Bounds along a uniform stretch of LiHeH⁴⁺ (isosceles triangle with apex angle 90°)

Two electrons move in the continuum around fixed nuclei: Li and H are each a distance R from He, at an angle of 90°. In atomic units Ĥ = h₁ + h₂ + 1/r₁₂ + 10.1213…/R, with h = −∇²/2 − 3/r_Li − 2/r_He − 1/r_H, and the last term of Ĥ is the Coulomb energy among the centres. The point group is Cs, with Li at (0.53, 0, 0)R, He at (−0.42, −0.32, 0)R and H at (−0.74, 0.63, 0)R. Enclose the lowest singlet and triplet at R = 0.8, 1.25 and 2, and the two-electron levels between those sizes.

Bounds are rounded outwards (lower ones down, upper ones up), with a²L rounded down and the tangents' coefficients up. Gaps come from the printed numbers.

Certified lower bounds on the lowest few levels of h are:

R | 1a′ | 2a′ | 3a′ | 1a″
0.8 | −8.229 | −5.187 | −3.828 | −3.492
1.25 | −6.783 | −4.833 | −3.296 | −2.995
2 | −5.877 | −4.025 | −2.641 | −2.448

The electrons' repulsion is positive, so filling those levels gives a lower bound, called bare. Bazley's bound restores part of the repulsion, by the Cauchy–Schwarz inequality 1/r₁₂ ≥ (Q r₁₂ Q)⁻¹ on a set Q of orbital pairs. Correlated Gaussians give the upper bound. If that lies below Bazley's bound ρ on the next level of the same symmetry (or a later one, if several are treated together), their residual, weighted by the inverse kinetic energy, gives a third lower bound (Temple and Lehmann). The lowest singlet has no node and so is totally symmetric, while for other spins the lower bounds are taken over every symmetry and Gaussians are tried in the likeliest. The leading configurations' weights are uncertified. These first tables omit the Coulomb energy among the centres, and give in brackets the gap to the upper bound as a share of the trial function's mean electron repulsion W.

R | lowest singlet found | W | bare | Bazley | ρ | best enclosure
0.8 | ¹A′ (1a′)² 97% | 1.557 | −16.458 | −14.881 (6.7%) | −11.987 | [−14.7764458, −14.7763941] (0.0033%)
1.25 | ¹A′ (1a′)² 93%, 1a′ 2a′ 5% | 1.363 | −13.566 | −12.103 (7.6%) | −10.525 | [−11.9990121, −11.9989281] (0.0062%)
2 | ¹A′ (1a′)² 92%, 1a′ 2a′ 5% | 1.469 | −11.754 | −10.202 (9.9%) | −9.321 | [−10.0570512, −10.0569949] (0.0038%)

R | lowest triplet found | W | bare | Bazley | ρ | best enclosure
0.8 | ³A′ 1a′ 2a′ 99% | 0.962 | −13.416 | −12.444 (2.5%) | −11.186 | [−12.420330, −12.420041] (0.030%)
1.25 | ³A′ 1a′ 2a′ over 99% | 0.756 | −11.616 | −10.850 (2.8%) | −9.393 | [−10.829164, −10.829056] (0.014%)
2 | ³A′ 1a′ 2a′ over 99% | 0.518 | −9.902 | −9.375 (2.7%) | −8.029 | [−9.3612332, −9.3611886] (0.0086%)

R | triplet − singlet with Bazley's bounds | with the best
0.8 | [2.3323941, 2.460959] | [2.3560641, 2.3564048]
1.25 | [1.1489281, 1.273944] | [1.1697641, 1.1699561]
2 | [0.6819949, 0.8408114] | [0.6957617, 0.6958626]

Scaling lengths by R turns R²Ĥ into a kinetic energy plus R times a fixed potential, so for the total energy R²E is concave. At each size a, adding the centres' unrounded energy gives totals L ≤ E ≤ U. Chords of a²L bound R²E from below, and the trial function, of kinetic energy T, gives the tangent a²T + a(U − T)R from above. U is raised by 0.0001, which covers the rounding of T for R ≥ a/2.

a | singlet [L, U] | T | a²L | tangent | halfway to the next size
0.8 | [−2.1248, −2.1246] | 7.6710 | −1.3599 | 4.9095 − 7.8364R | E(1.025) ∈ [−3.55, −2.97]
1.25 | [−3.9020, −3.9017] | 6.7541 | −6.0969 | 10.5533 − 13.3197R | E(1.625) ∈ [−4.94, −4.20]
2 | [−4.9964, −4.9962] | 6.9997 | −19.9856 | 27.9988 − 23.9918R | —

a | triplet [L, U] | T | a²L | tangent | halfway to the next size
0.8 | [0.2313, 0.2318] | 8.7484 | 0.1480 | 5.5990 − 6.8132R | E(1.025) ∈ [−1.97, −1.34]
1.25 | [−2.7322, −2.7318] | 7.4126 | −4.2691 | 11.5822 − 12.6805R | E(1.625) ∈ [−4.07, −3.41]
2 | [−4.3006, −4.3004] | 6.6117 | −17.2024 | 26.4468 − 21.8242R | —